Lowest level of a polyomino of 18 squares with free and hard walls

· A B · ·
C D E · ·
F G H I J
K L M N O
· P Q R ·

In the union of these 18 unit squares, a particle has the energy ∫|∇ψ|² + ∮αψ², so that ∂ψ/∂n + αψ = 0 on the boundary. Here α = ∞ (hard, ψ = 0) along the left of A; and α = 0 (free, or Neumann) on every other wall. Bound the lowest eigenvalue λ, in the continuum. Where is the coarse lower bound's slack?

Bounds are rounded outwards (lower ones down, upper ones up). Gaps come from the printed bounds.

Along a straight run of squares, the energy per unit probability is at least the lowest level of an interval with the same length and end coefficients.

direction | runs | length | α at the ends | level ≥
along x | AB | 2 | 0, ∞ | 0.6168
along x | CDE, PQR | 3 | 0, 0 | 0
along x | FGHIJ, KLMNO | 5 | 0, 0 | 0
along y | ADGLP, BEHMQ | 5 | 0, 0 | 0
along y | CFK, INR | 3 | 0, 0 | 0
along y | JO | 2 | 0, 0 | 0

No square's two runs are cheaper than C's, so slicing gives only λ ≥ 0.

From above, try a piecewise bilinear ψ with these corner values:

 ·  0  5  7  ·  ·
 7  0  7  9  ·  ·
 9 10 11 14 19 20
13 14 15 17 19 20
15 16 18 19 20 20
 · 18 18 19 20  ·

Summed over A to R, ∫|∇ψ|² = (226 + 48 + 334 + 426 + 160 + 102 + 102 + 112 + 96 + 6 + 30 + 52 + 52 + 28 + 4 + 16 + 6 + 6)/6 = 301 and ∫ψ² = (436 + 1788 + 1672 + 1968 + 3862 + 4812 + 5676 + 7366 + 10758 + 13692 + 7584 + 8956 + 10738 + 12670 + 14044 + 11032 + 12324 + 13692)/36 = 23845/6. So λ ≤ 1806/23845 ≤ 0.07574.

Hersch's method gives each shared edge its own number p, and adds p∫ψ² over that edge to the energy on one side and −p∫ψ² on the other, which changes nothing in total. Each square then separates into intervals with these Robin coefficients at their ends (α at walls), and λ is at least the lowest square's level. The table gives each interval's two coefficients and its ground state, with rounded constants and coordinates measured within the square, and adds up the exact levels, each rounded down.

square | x ends: ground state | y ends: ground state | level ≥
A | (∞, −0.4): sin(1.26x) | (−1.05, 0): cosh(1.24(1−y)) | 1.5987 − 1.5410 = 0.0577
B | (0.4, 0): cos(0.593(1−x)) | (−0.28, 0): cosh(0.555(1−y)) | 0.3519 − 0.3082 = 0.0437
C | (0, 0.25): cos(0.480x) | (−0.18, 0): cosh(0.437(1−y)) | 0.2304 − 0.1914 = 0.0390
D | (−0.25, −0.17): cosh(0.661(1−x) − 0.26) | (−0.21, 1.05): sin(0.693(1−y) + 0.58) | −0.4370 + 0.4804 = 0.0434
E | (0.17, 0): cos(0.401(1−x)) | (−0.31, 0.28): cosh(0.343(1−y) + 1.1) | 0.1607 − 0.1180 = 0.0427
F | (0, −0.01): cosh(0.100x) | (−0.11, 0.18): cos(0.221y + 0.46) | −0.0101 + 0.0490 = 0.0389
G | (0.01, −0.04): cosh(0.175x + 0.057) | (−0.11, 0.21): cos(0.273y + 0.38) | −0.0308 + 0.0744 = 0.0436
H | (0.04, −0.16): cosh(0.363x + 0.11) | (−0.09, 0.31): cos(0.423y + 0.21) | −0.1317 + 0.1788 = 0.0471
I | (0.16, −0.05): cos(0.314x − 0.47) | (−0.05, 0): cosh(0.225(1−y)) | 0.0983 − 0.0509 = 0.0474
J | (0.05, 0): cos(0.222(1−x)) | (−0.01, 0): cosh(0.100(1−y)) | 0.0491 − 0.0101 = 0.0390
K | (0, −0.06): cosh(0.247x) | (0, 0.11): cos(0.326y) | −0.0613 + 0.1060 = 0.0447
L | (0.06, −0.05): cos(0.0835x − 0.62) | (−0.07, 0.11): cos(0.179y + 0.37) | 0.0069 + 0.0318 = 0.0387
M | (0.05, −0.05): exp(0.05x) | (−0.04, 0.09): cos(0.214y + 0.19) | −0.0025 + 0.0456 = 0.0431
N | (0.05, −0.03): cos(0.136x − 0.35) | (−0.02, 0.05): cos(0.169y + 0.12) | 0.0183 + 0.0287 = 0.0470
O | (0.03, 0): cos(0.172(1−x)) | (0, 0.01): cos(0.0998y) | 0.0297 + 0.0099 = 0.0396
P | (0, −0.02): cosh(0.142x) | (0, 0.07): cos(0.262y) | −0.0202 + 0.0683 = 0.0481
Q | (0.02, −0.02): exp(0.02x) | (0, 0.04): cos(0.199y) | −0.0004 + 0.0394 = 0.0390
R | (0.02, 0): cos(0.141(1−x)) | (0, 0.02): cos(0.141y) | 0.0198 + 0.0198 = 0.0396

Hence λ ≥ 0.0387, set by L. Subdividing tightens this. Each row below uses the optimal p on its grid for the lower bound, and Rayleigh–Ritz with piecewise biquadratic functions for the upper one. Graded parts grow as 1:3:5:… from both ends.

parts per side | numbers p | functions | lower | upper | gap/upper | time
1 | 26 | 90 | 0.0428 | 0.0648 | 34% | 10 ms
2 equal | 124 | 324 | 0.0480 | 0.0622 | 23% | 20 ms
4 graded | 536 | 1224 | 0.0531 | 0.0595 | 11% | 60 ms
8 graded | 2224 | 4752 | 0.0557 | 0.0585 | 4.8% | 0.3 s
16 graded | 9056 | 18720 | 0.0569 | 0.0581 | 2.1% | 1.4 s

With undivided squares, the best p makes all 18 levels equal, and their Lagrange multipliers act as probabilities. On the best trial state the 18 inequalities have a total slack of 0.0581 − 0.0428 ≈ 0.015. The shares, uncertified, are:

square | multiplier | trial probability | slack
O | 8.1% | 9.0% | 0.1%
J, R (each) | 7.9% | 8.7% | 0.1%
N | 7.6% | 8.3% | 0.4%
Q | 7.6% | 8.1% | 0.2%
P | 7.2% | 7.5% | 0.4%
I | 7.0% | 7.5% | 2.3%
M | 6.9% | 7.2% | 0.8%
L | 6.3% | 6.3% | 0.6%
K | 5.8% | 5.5% | 0.8%
H | 5.5% | 5.5% | 1.3%
G | 4.9% | 4.4% | 3.3%
F | 4.8% | 4.1% | 2.5%
E | 3.3% | 3.0% | 2.6%
C | 3.7% | 2.2% | 36.0%
D | 2.8% | 2.0% | 32.8%
B | 2.0% | 1.5% | 1.1%
A | 0.7% | 0.5% | 14.6%